Electron capture from hydrogen (n = 2) into P¹⁴⁺ (n = 19)

An electron in ℝ³ has H = −½Δ − 15/r_A − 1/r_B in atomic units, with A and B fixed R apart. In ξ = (r_A+r_B)/R and η = (r_B−r_A)/R, the level 19wσ of PH¹⁵⁺ has axial angular momentum m = 0, one node in ξ and 17 nodes in η, and 20xσ has one more in η (the names are those of the united atom). How close do their energies E come for 60 ≤ R ≤ 80?

Bounds are rounded outwards (lower ones down, upper ones up). Percentages and the tables' bounds on the gap come from the printed numbers.

A's n = 19 parabolic state with n₁ = 1, n₂ = 17 has E ≈ −0.3116 − 1/R − 152/(5R²) − 943.4/R³, and B's n = 2 state with n₂ = 0 has E ≈ −1/8 − 15/R + 45/R² − 90/R³. To order 1/R these uncertified curves meet at 14/(539/2888) = 75.0, and with all their terms at 68.1. Their combinations have 17 + 0 = 17 or 18 nodes in η.

With E = −2p²/R², 2r_Ar_B(H−E) is the sum of X = −∂(ξ²−1)∂ + p²(ξ²−1) − 16Rξ on ξ > 1 and Y = −∂(1−η²)∂ + p²(1−η²) − 14Rη on |η| < 1. Both levels use X's second eigenvalue α, with Y's 18th or 19th β. Those never coincide, so 19wσ and 20xσ can't cross. As α + β grows with p and vanishes at a level, the level is above a trial energy exactly when α + β > 0 there. On Laguerre and Legendre series, X and Y are diagonal plus a sum of squares. Dropping the squares beyond a cut gives exact floors under α and β, and zeroing the coefficients beyond it gives ceilings.
At R = 67.259 and p = 27.695, 19wσ has α ≤ −974.12 and β ≤ 974.11, so α + β ≤ −0.01, and 20xσ has α ≥ −974.124 and β ≥ 974.147, so α + β ≥ 0.023. In Y, 767.0(1−η²) − 941.6η crests at η = −0.61 with the value 1056.0, 81.9 above 19wσ's β ≈ 974.1, so the electron has to tunnel from B to A.

At 67.259, cuts at N Laguerre and L Legendre terms give:
N | L | 19wσ | 20xσ | apart by at least | time
5 | 45 | [−0.3436, −0.3390] | [−0.3412, −0.3375] | overlap | 70 ms
5 | 49 | [−0.3412, −0.3390] | [−0.3398, −0.3390] | overlap | 80 ms
6 | 49 | [−0.339201, −0.339107] | [−0.339124, −0.339062] | overlap | 90 ms
6 | 53 | [−0.339139, −0.339117] | [−0.339098, −0.339081] | 0.000019 | 90 ms
7 | 53 | [−0.3391184, −0.3391177] | [−0.3390826, −0.3390819] | 0.0000351 | 80 ms
8 | 57 | [−0.3391179, −0.3391178] | [−0.3390820, −0.3390819] | 0.0000358 | 80 ms

From 60 to 80 the two trade places. The last column has each one's probability (uncertified) of being on B's side of the crest in Y's potential.
R | 19wσ | 20xσ | gap ≤ | on B
60 | [−0.365, −0.364] | [−0.347, −0.346] | 0.019 | >0.99, <0.01
67.22 | [−0.339224, −0.339223] | [−0.339127, −0.339126] | 9.8×10⁻⁵ | 0.96, 0.04
67.25 | [−0.339138, −0.339137] | [−0.339097, −0.339096] | 4.2×10⁻⁵ | 0.75, 0.25
67.259 | [−0.33911783, −0.33911782] | [−0.33908199, −0.33908198] | 3.59×10⁻⁵ | 0.49, 0.51
67.27 | [−0.339101, −0.339100] | [−0.339057, −0.339056] | 4.5×10⁻⁵ | 0.21, 0.79
67.3 | [−0.33908, −0.33907] | [−0.33898, −0.33897] | 0.00011 | 0.03, 0.97
80 | [−0.332, −0.331] | [−0.307, −0.306] | 0.026 | <0.01, >0.99

A table says nothing between its rows, but the product RE falls as R grows, by the virial theorem. So on a stretch [x, y] the gap is at least (y × 20xσ's floor at y − x × 19wσ's ceiling at x)/y. For instance,
on [74.5, 80], (74.5×0.334 − 80×0.307)/80 ≥ 0.00403;
on [71.4, 74.5], (71.4×0.336 − 74.5×0.319)/74.5 ≥ 0.00301;
on [69.7, 71.4], (69.7×0.3373 − 71.4×0.3271)/71.4 ≥ 0.00216;
on [67.2593, 67.2633], (67.2593×0.339117 − 67.2633×0.339074)/67.2633 ≥ 2.28×10⁻⁵;
on [67.2553, 67.2593], (67.2553×0.339125 − 67.2593×0.339082)/67.2593 ≥ 2.28×10⁻⁵;
on [67.2507, 67.2553], (67.2507×0.339136 − 67.2553×0.339089)/67.2553 ≥ 2.38×10⁻⁵;
on [61.3, 64.1], (61.3×0.3591 − 64.1×0.3418)/64.1 ≥ 0.00161;
on [60, 61.3], (60×0.364 − 61.3×0.345)/61.3 ≥ 0.0112.
30 stretches prove a gap of at least 2.00×10⁻⁵, 47 stretches (4.1 s) prove 3.30×10⁻⁵, and 83 stretches (5.5 s) prove 3.53×10⁻⁵. So the least gap is in [3.53×10⁻⁵, 3.59×10⁻⁵], which fixes it to 1.7%; its top end is 0.029% of hydrogen's n = 2 binding energy.

The slopes of the two series differ by 14/R² − 151/R³ − 2560/R⁴ = 0.00247 at R = 67.3. With that, Landau–Zener theory (no bound) gives even odds of capture in one passage at the radial speed π(3.59×10⁻⁵)²/(2 ln 2 × 0.00247) = 1.2×10⁻⁶.